A one-dimensional mixture of two Bose gases and one Fermi gas with contact repulsion

Spinless particles fill an infinite line, with ħ = 1, total density 1 and pair potentials λc δ(x − x′). We bound the ground-state energy per particle, E, at λ = 0.05, 0.2, 0.5 and 2.

Species | Density | Mass | c with A | c with B | c with C
A (boson) | 0.6 | 1 | 8 | 2 | 4
B (boson) | 0.1 | 1.25 | 2 | 2 | 1
C (fermion) | 0.3 | 0.5 | 4 | 1 | –

Bounds on E and e(γ) are rounded outwards (lower ones down, upper ones up). Gaps come from the printed numbers.

A Lieb–Liniger gas of density n, inverse mass μ and coupling g has the energy density μn³e(γ)/2, with γ = g/(μn). Here e rises from γ at weak coupling to π²/3, and is enclosed from its integral equation, at the unrounded γ. The lowest state of any symmetry is bosonic, so this is a lower bound for any set of species that share μ and g. Split H into such pieces, where the μ's of those that hold a species add to at most its 1/mass, and the g's of those that hold a pair to at most its λc. The pieces' energies add to a lower bound. Like fermions never meet, so their coupling counts as ∞.

λ | Piece | n | μ | g | γ | e(γ) ≥ | Energy
0.05 | ABC | 1 | 0.069 | 0.05 | 0.725 | 0.4963 | 0.01712
0.05 | AB | 0.7 | 0.21 | 0.05 | 0.340 | 0.2633 | 0.00948
0.05 | AC | 0.9 | 0.17 | 0.15 | 0.980 | 0.6295 | 0.03901
0.05 | A | 0.6 | 0.551 | 0.15 | 0.454 | 0.3372 | 0.02007
0.05 | C | 0.3 | 1.761 | ∞ | ∞ | 3.289 | 0.07819
So E ≥ 0.1638.
0.2 | ABC | 1 | 0.15 | 0.2 | 1.33 | 0.7923 | 0.0594
0.2 | AB | 0.7 | 0.14 | 0.2 | 2.04 | 1.064 | 0.0255
0.2 | AC | 0.9 | 0.38 | 0.6 | 1.75 | 0.9616 | 0.1332
0.2 | A | 0.6 | 0.33 | 0.6 | 3.03 | 1.359 | 0.0484
0.2 | C | 0.3 | 1.47 | ∞ | ∞ | 3.289 | 0.0653
So E ≥ 0.331.
0.5 | ABC | 1 | 0.2 | 0.5 | 2.50 | 1.211 | 0.1211
0.5 | AB | 0.7 | 0.12 | 0.5 | 5.95 | 1.912 | 0.0393
0.5 | AC | 0.9 | 0.48 | 1.5 | 3.47 | 1.468 | 0.2568
0.5 | A | 0.6 | 0.2 | 1.5 | 12.5 | 2.461 | 0.0532
0.5 | C | 0.3 | 1.32 | ∞ | ∞ | 3.289 | 0.0586
So E ≥ 0.529.
2 | ABC | 1 | 0.31 | 2 | 6.45 | 1.977 | 0.306
2 | AB | 0.7 | 0.013 | 1.2 | 132 | 3.192 | 0.007
2 | AC | 0.9 | 0.677 | 6 | 9.85 | 2.299 | 0.567
2 | B | 0.1 | 0.477 | 0.8 | 16.8 | 2.634 | 0.001
2 | C | 0.3 | 1.013 | ∞ | ∞ | 3.289 | 0.045
So E ≥ 0.92. Unused coupling: AA 6.8, AB 0.8.

From above, a group of species shares one Lieb–Liniger wavefunction, with μ averaged over its particles and g over its pairs. Groups that overlap are independent, and add the mean field λc n n′ for each two of their species. Separate domains divide the line; n is then the density inside one, and its energy is weighted by its share.

λ | Group | Domain (share) | n | μ | g | γ | e(γ) ≤ | Energy
0.05 | A | 1 (1) | 0.6 | 1 | 0.4 | 0.667 | 0.4641 | 0.05012
0.05 | B | 1 (1) | 0.1 | 0.8 | 0.1 | 1.25 | 0.7559 | 0.00030
0.05 | C | 1 (1) | 0.3 | 2 | ∞ | ∞ | 3.290 | 0.08883
Mean field adds 0.04350, so E ≤ 0.1828.
0.2 | A | 1 (1) | 0.6 | 1 | 1.6 | 2.67 | 1.261 | 0.1362
0.2 | B | 1 (1) | 0.1 | 0.8 | 0.4 | 5.00 | 1.769 | 0.0007
0.2 | C | 1 (1) | 0.3 | 2 | ∞ | ∞ | 3.290 | 0.0888
Mean field adds 0.1740, so E ≤ 0.400.
0.5 | A | 1 (1) | 0.6 | 1 | 4 | 6.67 | 2.004 | 0.2164
0.5 | B | 1 (1) | 0.1 | 0.8 | 1 | 12.5 | 2.462 | 0.0010
0.5 | C | 1 (1) | 0.3 | 2 | ∞ | ∞ | 3.290 | 0.0888
Mean field adds 0.4350, so E ≤ 0.742.
2 | A | 1 (0.57) | 20/19 | 1 | 16 | 15.2 | 2.580 | 0.858
2 | B | 2 (0.43) | 10/43 | 0.8 | 4 | 21.5 | 2.759 | 0.006
2 | C | 2 (0.43) | 30/43 | 2 | ∞ | ∞ | 3.290 | 0.480
Mean field adds 0.140, so E ≤ 1.49.

Method | λ = 0.05 | λ = 0.2 | λ = 0.5 | λ = 2
E ≥, pieces of one species (0.02 s per λ) | 0.1392 | 0.225 | 0.306 | 0.39
E ≥, pieces of up to two species (0.05 s) | 0.1630 | 0.326 | 0.514 | 0.87
E ≥, pieces of up to three species (0.06 s) | 0.1638 | 0.331 | 0.529 | 0.92
E ≤, all independent | 0.1828 | 0.400 | 0.742 | 2.14
E ≤, one group | 2.1056 | 2.106 | 2.106 | 2.11
E ≤, all apart | 0.4096 | 0.772 | 1.129 | 1.65
E ≤, best grouping | 0.1828 | 0.400 | 0.742 | 1.49
best gap/upper bound | 10% | 17% | 29% | 38%